Proving Temple's hypothesis for ¹A′, ³A′ and ³A″ in He₂H³⁺ (triangle with sides R and 3R/2 at 120°, R = 1.25 bohr)

Two electrons move in the continuum around fixed nuclei: H is a distance R from He(1) and He(2) is 3R/2 from it, at an angle of 120°, where R = 1.25. In atomic units Ĥ = h₁ + h₂ + 1/r₁₂, with h = −∇²/2 − 1/r_H − 2/r_He(1) − 2/r_He(2). Energies omit the nuclear repulsion, 2/1.25 + 4/1.875 + 2/2.7243 ≈ 4.467. The point group is Cs, with H at (1.52, 0, 0), He(1) at (0.39, −0.53, 0) and He(2) at (−1.15, 0.53, 0). In each of the sectors ¹A′ (totally symmetric), ³A′ and ³A″ (transforming like z), the levels are E₀ ≤ E₁ ≤ …, with each multiplet counted once. How much repulsion must a bound on E₁ keep for Temple's inequality to bound E₀?

Bounds are rounded outwards (lower ones and ρ down, upper ones up). Gaps and widths come from the printed numbers, and the gaps are rounded up.

For a normalized ψ of K symmetrized correlated Gaussians, λ = ⟨Ĥ⟩ is an upper bound and r = (Ĥ − λ)ψ is the residual. If λ < ρ ≤ E₁, then (Ĥ − E₀)(Ĥ − ρ) ≥ 0, which gives Temple's E₀ ≥ λ − ‖r‖²/(ρ − λ). Even with half its kinetic energy, h is certified to stay above −6.3. So with T the electrons' kinetic energy and any s > 0, Ĥ + c ≥ (T + s)/2 for c = 12.6 + s/2. Dividing the product by Ĥ + c discounts the residual's short wavelengths, and gives the weighted bound E₀ ≥ λ − μ(ρ + c)/(ρ − λ) for a certified μ ≥ 2⟨r|(T + s)⁻¹|r⟩. Both norms are rounded up far enough to cover the rounding of λ.

The states of h below −0.598 are counted by the eigenvalues above 1 of its Birman–Schwinger kernel. Expanding that in 1950 Sturmians, with a bound on the rest, shows that eigenvalue number 30 is at most 0.982, so there are only 29: 19×a′ + 10×a″. Gaussian orbitals |i⟩ approximate those, and 10×a′ + 4×a″ more, marked °, allow for correlation. Bounds on their residuals prove h ≥ Σ eᵢ|i⟩⟨i| − 0.598(1 − P), where P projects on all 43. These are the main ones used below, with their radius about the centre of charge, their mean inverse distance from each kind of centre (which shows where they sit) and their e:

orbital | √⟨r²⟩ | ⟨1/r_H⟩ | ⟨1/r_He(1)⟩ | ⟨1/r_He(2)⟩ | e
1a′ | 1.06 | 0.78 | 1.79 | 0.74 | −3.949
2a′ | 1.43 | 0.49 | 0.82 | 1.82 | −3.335
3a′ | 1.75 | 1.13 | 0.85 | 0.46 | −2.191
1a″ | 1.80 | 0.52 | 0.68 | 0.55 | −1.913
4a′ | 2.0 | 0.65 | 0.68 | 0.59 | −1.779
5a′ | 2.2 | 0.44 | 0.67 | 0.60 | −1.570
2a″ | 2.4 | 0.46 | 0.49 | 0.54 | −1.350
7a′ | 3.0 | 0.34 | 0.43 | 0.56 | −1.310
3a″ | 2.8 | 0.39 | 0.43 | 0.38 | −1.149
9a′ | 3.6 | 0.42 | 0.41 | 0.30 | −1.058
4a″ | 3.7 | 0.32 | 0.38 | 0.32 | −1.005
7a″ | 4.7 | 0.26 | 0.28 | 0.29 | −0.755
27a′° | 3.4 | 0.93 | 0.67 | 0.52 | −0.153

Without repulsion a configuration has its bare energy, the sum of its e. A state with an electron outside P is only known to lie above −3.949 − 0.598 = −4.547, a ceiling on every bound from these orbitals. Bazley's projection restores part of the repulsion: by Cauchy–Schwarz, 1/r₁₂ is at least the operator that is (Q r₁₂ Q)⁻¹ on a set Q of configurations and 0 elsewhere, so that replacement lowers every level. A bound is set either by an eigenvalue of the matrix inside Q or by something left outside. Q starts from the lowest two configurations. Each later step adds the lowest one outside if that holds the bound down, and otherwise the one that gains most at that step. The first few give a certificate: with their bare energies D on a diagonal and a rounded matrix M ≥ Q r₁₂ Q, completing squares in D + M⁻¹ − x leaves as many negative ones as there are eigenvalues below x. That is done with the exact M⁻¹ and shown rounded, without terms under 0.0005, and rounding M and x can leave it a little below the table's row for the same configurations. The conclusions use each table's last row, and not these short certificates. Each table also shows how far below λ the two bounds on E₀ fall with that ρ, rounded up.

¹A′ has 29·30/2 (a′⊗a′) + 14·15/2 (a″⊗a″) = 540 configurations. With K = 256 (26 s), λ = −6.996431, ‖r‖² = 0.148, s = 2, c = 13.6 and μ = 1.15×10⁻⁵.

added to Q | its bare energy | ρ set by | ρ | ρ − λ | Temple gap | weighted gap
nothing |  | 1a′ 2a′ | −7.284 | −0.287569 | no bound | no bound
(1a′)² | −3.949 − 3.949 = −7.898 | Q's matrix | −7.100 | −0.103569 | no bound | no bound
1a′ 2a′ | −3.949 − 3.335 = −7.284 | (2a′)² | −6.670 | 0.326431 | 0.454 | 0.000245
(2a′)² | −3.335 − 3.335 = −6.670 | Q's matrix | −6.525 | 0.471431 | 0.314 | 0.000173
1a′ 7a′ | −3.949 − 1.310 = −5.259 | Q's matrix | −6.515 | 0.481431 | 0.308 | 0.000170
1a′ 5a′ | −3.949 − 1.570 = −5.519 | Q's matrix | −6.504 | 0.492431 | 0.301 | 0.000166
2a′ 5a′ | −3.335 − 1.570 = −4.905 | Q's matrix | −6.497 | 0.499431 | 0.297 | 0.000164
all 540 |  | Q's matrix | −6.413 | 0.583431 | 0.254 | 0.000142

In this order it takes two configurations to lift ρ above λ. For the first three, with x = −6.526:

rows of M | rows of M⁻¹, to four decimals | diagonal of D + M⁻¹ − x
1.253  −0.308  0.283 | 0.8638  0.1439  −0.1344 | −0.5082
−0.308  1.490  −0.384 | 0.1439  0.7459  0.1745 | −0.0121
0.283  −0.384  1.408 | −0.1344  0.1745  0.7848 | 0.6408

The quadratic form is about 0.641(v₃ − 0.210v₁ + 0.272v₂)² − 0.536(v₁ − 0.337v₂)² + 0.0011v₂². Outside Q nothing is below 1a′ 3a′ at −6.140, so E₁ ≥ −6.526, against the table's −6.525.

³A′ has 29·28/2 (a′⊗a′) + 14·13/2 (a″⊗a″) = 497 configurations. With K = 256 (24 s), λ = −6.7464009, ‖r‖² = 0.130, s = 2, c = 13.6 and μ = 5.29×10⁻⁶.

added to Q | its bare energy | ρ set by | ρ | ρ − λ | Temple gap | weighted gap
nothing |  | 1a′ 3a′ | −6.140 | 0.6064009 | 0.215 | 0.0000651
1a′ 2a′ | −3.949 − 3.335 = −7.284 | 1a′ 3a′ | −6.140 | 0.6064009 | 0.215 | 0.0000651
1a′ 3a′ | −3.949 − 2.191 = −6.140 | 1a′ 4a′ | −5.728 | 1.0184009 | 0.128 | 0.0000409
1a′ 4a′ | −3.949 − 1.779 = −5.728 | Q's matrix | −5.619 | 1.1274009 | 0.116 | 0.0000375
1a′ 9a′ | −3.949 − 1.058 = −5.007 | Q's matrix | −5.612 | 1.1344009 | 0.115 | 0.0000373
3a′ 5a′ | −2.191 − 1.570 = −3.761 | Q's matrix | −5.608 | 1.1384009 | 0.115 | 0.0000372
1a′ 27a′° | −3.949 − 0.153 = −4.102 | Q's matrix | −5.605 | 1.1414009 | 0.114 | 0.0000371
all 497 |  | Q's matrix | −5.573 | 1.1734009 | 0.111 | 0.0000362

Dropping the repulsion already gives ρ > λ. For the first three, with x = −5.619:

rows of M | rows of M⁻¹, to four decimals | diagonal of D + M⁻¹ − x
2.056  −0.022  −0.035 | 0.4866  0.0055  0.0082 | −1.1784
−0.022  1.917  0.009 | 0.0055  0.5217  −0.0022 | 0.0007
−0.035  0.009  2.066 | 0.0082  −0.0022  0.4842 | 0.3752

The quadratic form is about −1.178(v₁ − 0.005v₂ − 0.007v₃)² + 0.375(v₃ − 0.006v₂)² + 0.0007v₂². Outside Q nothing is below 2a′ 3a′ at −5.526, so E₁ ≥ −5.619.

³A″ has 29·14 (a′⊗a″) = 406 configurations. With K = 256 (36 s), λ = −5.313773, ‖r‖² = 0.0986, s = 2, c = 13.6 and μ = 3.91×10⁻⁵.

added to Q | its bare energy | ρ set by | ρ | ρ − λ | Temple gap | weighted gap
nothing |  | 1a′ 2a″ | −5.299 | 0.014773 | 6.68 | 0.021971
1a′ 1a″ | −3.949 − 1.913 = −5.862 | 1a′ 2a″ | −5.299 | 0.014773 | 6.68 | 0.021971
1a′ 2a″ | −3.949 − 1.350 = −5.299 | 2a′ 1a″ | −5.248 | 0.065773 | 1.50 | 0.004966
2a′ 1a″ | −3.335 − 1.913 = −5.248 | 1a′ 3a″ | −5.098 | 0.215773 | 0.457 | 0.001541
1a′ 3a″ | −3.949 − 1.149 = −5.098 | 1a′ 4a″ | −4.954 | 0.359773 | 0.275 | 0.000940
1a′ 4a″ | −3.949 − 1.005 = −4.954 | Q's matrix | −4.906 | 0.407773 | 0.242 | 0.000834
1a′ 7a″ | −3.949 − 0.755 = −4.704 | Q's matrix | −4.900 | 0.413773 | 0.239 | 0.000823
all 406 |  | Q's matrix | −4.880 | 0.433773 | 0.228 | 0.000787

Dropping the repulsion already gives ρ > λ. For the first three, with x = −4.907:

rows of M | rows of M⁻¹, to four decimals | diagonal of D + M⁻¹ − x
2.03  −0.14  −0.09 | 0.4956  0.0294  0.0228 | −0.4594
−0.14  2.51  −0.19 | 0.0294  0.4028  0.0360 | 0.0108
−0.09  −0.19  2.20 | 0.0228  0.0360  0.4586 | 0.1176

The quadratic form is about −0.459(v₁ − 0.064v₂ − 0.050v₃)² + 0.119(v₃ + 0.315v₂)² + 0.0008v₂². Outside Q nothing is below 1a′ 3a″ at −5.098, so E₁ ≥ −5.098.

Below, E₀ is enclosed by λ and the smallest gap. Separate Ritz calculations bound E₁ from above. The width of E₀'s enclosure is given relative to the ionization energy (the ion's ground energy, from a separate trial function, less this level's upper bound: −3.944 + 6.996 = 3.052 for ¹A′, −3.944 + 6.746 = 2.802 for ³A′, −3.944 + 5.313 = 1.369 for ³A″).

sector | leading configurations of E₀ → E₁ (uncertified) | E₀ | width | E₁ | E₁ − E₀
¹A′ | (1a′)² (79%) → 1a′ 2a′ (75%) | [−6.996573, −6.996431] | 0.0047% | [−6.413, −6.344] | [0.583, 0.653]
³A′ | 1a′ 2a′ (over 99%) → 1a′ 3a′ (96%) | [−6.7464371, −6.7464009] | 0.0013% | [−5.573, −5.556] | [1.173, 1.191]
³A″ | 1a′ 1a″ (96%) → 1a′ 2a″ (85%) | [−5.314560, −5.313773] | 0.057% | [−4.88, −4.867] | [0.433, 0.448]

The second Ritz value of ψ's Gaussians, −5.530 in ³A′ and −4.855 in ³A″, is above E₁ and would be a false ρ. The lowest triplet is ³A′, as the same methods give ³A″ ≥ −5.314560.